Ground-state bootstrap of a Fermi–Pasta–Ulam–Tsingou chain with fixed ends

On the whole of ℝ², with ħ = 1, H = 0.5p_x² + 0.25p_y² + V and
  V = 0.5[x² + (y − x)² + y²] + 0.1[x³ + (y − x)³ − y³] + 0.1[x⁴ + (y − x)⁴ + y⁴] + (x² + y²).
Bound the ground energy E₀ on both sides.

Bounds, including derived ones, are rounded outwards (lower ones down, upper ones up). Widths and growth factors come from the printed numbers, and keep two significant digits.

Expanded, V = 0.2x⁴ − 0.4x³y + 0.6x²y² − 0.4xy³ + 0.2y⁴ + 0.3x²y − 0.3xy² + 2x² − xy + 2y². The partial derivatives of V are
  V_x = 0.8x³ − 1.2x²y + 1.2xy² − 0.4y³ + 0.6xy − 0.3y² + 4x − y
  V_y = −0.4x³ + 1.2x²y − 1.2xy² + 0.8y³ + 0.3x² − 0.6xy − x + 4y
Stationarity, ⟨[H, O]⟩ = 0, gives
  O = xp_x: ⟨p_x²⟩ = 0.8⟨x⁴⟩ − 1.2⟨x³y⟩ + 1.2⟨x²y²⟩ − 0.4⟨xy³⟩ + 0.6⟨x²y⟩ − 0.3⟨xy²⟩ + 4⟨x²⟩ − ⟨xy⟩
  O = yp_y: ⟨p_y²⟩ = −0.8⟨x³y⟩ + 2.4⟨x²y²⟩ − 2.4⟨xy³⟩ + 1.6⟨y⁴⟩ + 0.6⟨x²y⟩ − 1.2⟨xy²⟩ − 2⟨xy⟩ + 8⟨y²⟩
  O = p_x: 0.8⟨x³⟩ − 1.2⟨x²y⟩ + 1.2⟨xy²⟩ − 0.4⟨y³⟩ + 0.6⟨xy⟩ − 0.3⟨y²⟩ + 4⟨x⟩ − ⟨y⟩ = 0
  O = p_y: −0.4⟨x³⟩ + 1.2⟨x²y⟩ − 1.2⟨xy²⟩ + 0.8⟨y³⟩ + 0.3⟨x²⟩ − 0.6⟨xy⟩ − ⟨x⟩ + 4⟨y⟩ = 0
So E₀ = ⟨ε⟩, with ε = 0.6x⁴ − 1.2x³y + 1.8x²y² − 1.2xy³ + 0.6y⁴ + 0.75x²y − 0.75xy² + 4x² − 2xy + 4y².

Every state has ⟨O†O⟩ ≥ 0, and the ground state also has ⟨O†[H, O]⟩ ≥ 0, as O cannot lower its energy. For O = ∂_x + W, with a polynomial W, these are ⟨P⟩ ≥ 0 and ⟨N⟩ ≥ 0, where
  P = xV_x + W² − W_x, N = ½V_xx − 2WV_x + 0.5W_x² + 0.25W_y², and likewise in the other variables, with their own ⟨p²⟩ from above as the first term of P.

From below:
  O = ∂_x − 0.01 + 2.1x − 0.33y + 0.01x² + 0.08xy − 0.05y²: P₁ = 0.8001x⁴ − 1.1984x³y + 1.2054x²y² − 0.408xy³ + 0.0025y⁴ + 0.042x³ + 0.9294x²y − 0.5628xy² + 0.033y³ + 8.4098x² − 2.3876xy + 0.1099y² − 0.062x − 0.0734y − 2.0999
  O = ∂_y + 0.02 − 0.33x + 2.9y + 0.08x² − 0.1xy − 0.02y²: P₂ = 0.0064x⁴ − 0.816x³y + 2.4068x²y² − 2.396xy³ + 1.6004y⁴ − 0.0528x³ + 1.13x²y − 1.7668xy² − 0.116y³ + 0.1121x² − 3.918xy + 16.4092y² + 0.0868x + 0.156y − 2.8996
  ε − 0.49P₁ − 0.25P₂ = 0.206351x⁴ − 0.408784x³y + 0.607654x²y² − 0.40108xy³ + 0.198675y⁴ − 0.00738x³ + 0.012094x²y − 0.032528xy² + 0.01283y³ − 0.148827x² + 0.149424xy − 0.156151y² + 0.00868x − 0.003034y + 1.753851
This equals 1.72 + vᵀGv, where the positive pivots of G's Gaussian elimination show that it is a sum of squares:
  v = (y², xy, x², y, x, 1), G = [0.198675, −0.20054, 0.189, 0.006415, −0.0117, −0.0793; −0.20054, 0.229654, −0.204392, −0.004564, 0.0055, 0.0777; 0.189, −0.204392, 0.206351, 0.000547, −0.00369, −0.0777; 0.006415, −0.004564, 0.000547, 0.002449, −0.002988, −0.001517; −0.0117, 0.0055, −0.00369, −0.002988, 0.006573, 0.00434; −0.0793, 0.0777, −0.0777, −0.001517, 0.00434, 0.033851], pivots ≈ 0.20, 0.027, 0.020, 0.0010, 0.0022, 0.0012
Hence E₀ ≥ 1.72.

Give weight 1 to x and y and weight 2 to each momentum. Both conditions, for all O up to a total weight, and stationarity, for products of two such O, form a semidefinite program in the moments. Its least and greatest ⟨H⟩ bound E₀, and its duals are checked exactly. The width between the bounds is relative to the zero-point energy, E₀ − min V ≈ 1.76.

constraints | free moments | lower | upper | width | seconds
⟨V⟩ with position moments only | 14 | −0.0001 | none | — | 0.01
weight 2, without ⟨O†[H, O]⟩ ≥ 0 | 11 | 1.725 | none | — | 0.02
weight 2 (8 operators) | 15 | 1.725 | 1.804 | 0.045 | 0.04
weight 3 (16 operators) | 33 | 1.759848 | 1.76063 | 4.4×10⁻⁴ | 0.1
weight 4 (30 operators) | 50 | 1.75987811 | 1.75987823 | 6.8×10⁻⁸ | 0.7

Trial states give E₀ ≤ 1.7821 (Hartree product) and E₀ ≤ 1.75987814 (44 oscillator states a variable). The bootstrap's upper bound passes the first at weight 3.

With constraints left out at weight 3, each bound's distance from the opposite end of the best interval, [1.75987811, 1.75987814], grows by the factor in brackets:

restriction | lower | upper
momenta appear in no product | 1.75953 (×12) | 1.799 (×52)
no O above weight 2 mixes variables | 1.7584 (×49) | 1.7627 (×3.8)
⟨O†O⟩ only without momenta | 1.12 (×21000) | 1.795 (×47)
no O of weight 3 acts on x | 1.739 (×690) | 1.784 (×32)
no O of weight 3 acts on y | 1.7531 (×220) | 1.777 (×23)

The same constraints bound other means. The further columns are uncertified.

mean of | certified at weight 3 | a loose optimum at weight 2, without ⟨O†[H, O]⟩ ≥ 0 | Hartree product state
x | [0.00359, 0.00381] | 0.0043 | 0.0064
y | [−0.01009, −0.00991] | −0.011 | −0.013
x² | [0.23828, 0.23859] | 0.25 | 0.23
y² | [0.17142, 0.17158] | 0.18 | 0.16
xy | [0.03056, 0.03078] | 0.028 | 0 within 10⁻⁴
x⁴ | [0.1681, 0.1697] | 0.091 | 0.16
p_x² | [1.07368, 1.07469] | 1.03 | 1.09

The covariance of x and y is in [0.03059, 0.03082], so they are correlated. The variance of x is at least 0.238, so the dipole sum rule makes its polarizability at least 4 × 0.238² ≥ 0.226. The harmonic approximation min V + ½Σω, with min V ≈ 0 and ω ≈ 1.332, 2.055, gives 1.6935, which is provably too low.